A correlation in the three-level solid-on-solid model on the square–octagon lattice

The infinite square–octagon lattice has sites A, B, C and D in each cell (x,y). The bonds are A–B, A–C, A–D(0,−1), B–C(−1,0), B–D, C–D and their translates, where a bare letter means cell 0. Each site has a height h = 0 to 2, with steps gᵢⱼ = |hᵢ − hⱼ|, and eᵢ is 1 at either wall (h = 0 or 2) and 0 between them. The Boltzmann weight has a factor (2/3)^gᵢⱼ for each bond and 3^eᵢ for each site. Bound ⟨gᵢⱼ⟩ on sites C and D, averaged over the lattice's symmetries, in any periodic Gibbs state.

Bounds are rounded outwards (lower ones down, upper ones up), and the gaps between them come from the printed numbers.

Averaging over lattice symmetries and reflecting the heights keeps a state Gibbs. In a Gibbs state any finite set of free sites has Boltzmann probabilities given its boundary (the Dobrushin–Lanford–Ruelle equations), but the boundary's distribution is unknown. So any quantity's average lies between its least and greatest conditional mean, and terms that average to zero by symmetry may be added to it first. The tables give these conditional means, with one boundary state for each distinct row of means, and in each ⟨X⟩ is the wanted average.

Let site 0 = A be free, with the boundary 1 = B, 2 = C, 3 = D(0,−1). Take X = (g₀₁ + g₀₂)/2, Y = e₀ and V = (e₁ + e₂)/2. By symmetry ⟨Y⟩ = ⟨V⟩.
boundary | odds 0:1:2 | X | Y | V | X − (1/2)(Y − V) | X + (1/4)(Y − V)
000 | 729:72:64 | 40/173 | 793/865 | 1 | 236/865 | 0.210
001 | 81:18:16 | 10/23 | 97/115 | 1 | 0.513 | 0.396
002 | 9:2:4 | 2/3 | 13/15 | 1 | 0.733 | 0.633
010 | 81:18:16 | 147/230 | 97/115 | 1/2 | 0.467 | 0.725
011 | 18:9:8 | 51/70 | 26/35 | 1/2 | 0.607 | 0.789
012 | 2:1:2 | 9/10 | 4/5 | 1/2 | 0.750 | 39/40
020 | 9:2:4 | 1 | 13/15 | 1 | 1.067 | 0.967
021 | 2:1:2 | 1 | 4/5 | 1 | 1.100 | 0.950
110 | 18:9:8 | 26/35 | 26/35 | 0 | 0.371 | 0.929
111 | 8:9:8 | 16/25 | 16/25 | 0 | 0.320 | 0.800
X − (1/2)(Y − V) is least at 000, so ⟨X⟩ ≥ 236/865. X + (1/4)(Y − V) is greatest at 012, so ⟨X⟩ ≤ 39/40.

Let sites 0 = A and 1 = B be free, with the boundary 2 = C, 3 = D(0,−1), 4 = C(−1,0), 5 = D. Take X = g₀₁, Y = (g₀₂ + g₁₅)/2, V = (e₀ + e₁)/2 and W = (e₃ + e₄)/2. By symmetry ⟨X⟩ = ⟨Y⟩ and ⟨V⟩ = ⟨W⟩.
boundary | X | Y | V | W | X + (7/10)(X − Y) − (2/13)(V − W) | X − (4/9)(X − Y) + (1/21)(V − W)
0000 | 0.398965 | 0.293844 | 0.904811 | 1 | 0.48719 | 0.348
0001 | 238/445 | 313/534 | 230/267 | 1 | 0.520 | 0.551
0002 | 0.6813 | 262/327 | 286/327 | 1 | 0.617 | 0.729
0010 | 238/445 | 39/89 | 230/267 | 1/2 | 0.547 | 0.509
0011 | 0.706 | 438/769 | 0.807 | 1/2 | 0.754 | 0.660
0012 | 0.8687 | 0.6704 | 0.8397 | 1/2 | 0.955 | 0.797
0020 | 0.6813 | 197/327 | 286/327 | 1 | 0.756 | 0.640
0021 | 0.869 | 0.638 | 0.840 | 1 | 1.055 | 0.759
0022 | 1.0401 | 0.5460 | 0.8743 | 1 | 1.405 | 0.815
0101 | 58/95 | 27/38 | 31/38 | 1/2 | 0.492 | 0.670
0102 | 83/120 | 43/48 | 5/6 | 1/2 | 0.497 | 0.798
0110 | 58/95 | 23/38 | 31/38 | 0 | 0.489 | 0.647
0111 | 0.6996 | 321/454 | 173/227 | 0 | 0.577 | 0.739
0112 | 1244/1585 | 247/317 | 254/317 | 0 | 0.666 | 5462/6657
0120 | 83/120 | 19/24 | 5/6 | 1/2 | 0.570 | 0.752
0121 | 0.785 | 501/634 | 254/317 | 1/2 | 0.735 | 0.802
0201 | 83/120 | 41/48 | 5/6 | 1 | 0.604 | 0.756
0202 | 24/35 | 1 | 6/7 | 1 | 0.488 | 0.819
0211 | 116/165 | 19/22 | 26/33 | 1/2 | 0.546 | 0.788
0221 | 83/120 | 23/24 | 5/6 | 1 | 0.531 | 0.802
1001 | 58/95 | 31/38 | 31/38 | 1 | 0.495 | 0.693
1011 | 0.69956 | 173/227 | 173/227 | 1/2 | 0.615 | 0.740
1021 | 0.785 | 254/317 | 254/317 | 1 | 0.804 | 0.783
1111 | 544/785 | 112/157 | 112/157 | 0 | 0.569 | 0.736
X + (7/10)(X − Y) − (2/13)(V − W) is least at 0000, so ⟨X⟩ ≥ 0.4871. X − (4/9)(X − Y) + (1/21)(V − W) is greatest at 0112, so ⟨X⟩ ≤ 5462/6657.

Let sites 0 = A, 1 = B and 2 = C be free, with the boundary 3 = D(0,−1), 4 = C(−1,0), 5 = D, 6 = B(1,0). Take X = (g₀₁ + g₀₂)/2, Y = g₀₅ and V = g₁₂. By symmetry ⟨Y⟩ = ⟨V⟩.
boundary | X | Y | V | X − (3/7)(Y − V) | X − (1/6)(Y − V)
0000 | 0.4423 | 0.3711 | 0.4912 | 0.494 | 0.462
0001 | 241/465 | 0.432 | 0.648 | 0.611 | 0.554
0002 | 0.5995 | 76/151 | 0.8302 | 0.740 | 0.654
0010 | 0.5795 | 673/771 | 0.7377 | 0.522 | 0.557
0011 | 183/280 | 31/36 | 0.8468 | 0.647 | 0.651
0012 | 0.721 | 299/348 | 0.975 | 0.771 | 0.740
0020 | 154/225 | 4/3 | 596/675 | 86/175 | 0.609
0021 | 0.737 | 183/148 | 0.913 | 0.598 | 0.683
0022 | 0.778 | 111/97 | 0.947 | 0.693 | 0.745
0101 | 0.5795 | 386/771 | 0.7377 | 0.681 | 0.619
0102 | 344/535 | 62/107 | 456/535 | 0.760 | 0.688
0111 | 0.703 | 0.850 | 0.855 | 0.705 | 0.704
0112 | 0.745 | 254/299 | 0.896 | 0.765 | 0.753
0121 | 0.7594 | 1.1353 | 0.8352 | 0.631 | 0.709
0122 | 0.773 | 1.040 | 0.777 | 0.660 | 0.729
0202 | 154/225 | 2/3 | 596/675 | 0.777 | 0.720
0212 | 0.759418 | 0.850862 | 0.835171 | 0.753 | 0.756803
0222 | 0.760 | 0.944 | 0.626 | 0.624 | 0.707
1000 | 0.5968 | 0.6427 | 0.5564 | 0.560 | 0.582
1001 | 0.643 | 0.724 | 0.712 | 0.638 | 0.641
1002 | 0.692 | 57/70 | 187/210 | 0.725 | 0.705
1010 | 0.669 | 0.795 | 0.788 | 0.666 | 0.668
1011 | 0.697 | 164/209 | 0.874 | 0.735 | 0.712
1012 | 0.723 | 184/233 | 228/233 | 0.804 | 0.754
1020 | 52/75 | 1 | 8/9 | 0.646 | 0.675
1021 | 0.6945 | 93/103 | 274/309 | 0.688 | 0.692
1101 | 0.6687 | 0.8090 | 0.7881 | 0.660 | 0.665
1111 | 0.698 | 0.777 | 0.856 | 0.732 | 0.711
X − (3/7)(Y − V) is least at 0020, so ⟨X⟩ ≥ 86/175. X − (1/6)(Y − V) is greatest at 0212, so ⟨X⟩ ≤ 0.7569.

Using every such identity gives a linear program for the boundary states' probabilities. Each row below adds one set of free sites, which replaces any that it contains. Gaps are relative to |⟨gᵢⱼ⟩ − 8/9|, the distance from random states, which is 0.230 at the Monte Carlo estimate ⟨gᵢⱼ⟩ ≈ 0.659.
region added | unknowns | ⟨gᵢⱼ⟩ ≥ | ⟨gᵢⱼ⟩ ≤ | gap | time
each single site | 10 | 0.278 | 0.967 | 300% | <0.01 s
A, B | 25 | 0.490 | 0.811 | 140% | <0.01 s
D(0,−1), A | 42 | 0.490 | 0.811 | 140% | 0.01 s
A, B, C | 45 | 0.538 | 0.719 | 79% | 0.02 s
B(0,−1), D(0,−1), A | 150 | 0.571 | 0.714 | 62% | 0.07 s
A, B, C, D | 135 | 0.571 | 0.713 | 62% | 0.05 s
A, B, C, D, A(0,1) | 70 | 0.607 | 0.689 | 36% | 0.1 s
A, B, C, D, A(0,1), B(0,1) | 365 | 0.632 | 0.677 | 20% | 5 s

In row 6, the range is [0.496, 0.722] from one region and its own symmetries alone, [0.518, 0.715] with identities between single sites and [0.571, 0.713] with those between pairs. With the weight (2/3)^(gᵢⱼ) changed to w^(gᵢⱼ), row 6 gives [0.040, 0.480] at w = 1/3, [0.217, 0.589] at w = 1/2, [0.791, 0.821] at w = 4/5 and [0.874, 0.881] at w = 7/8.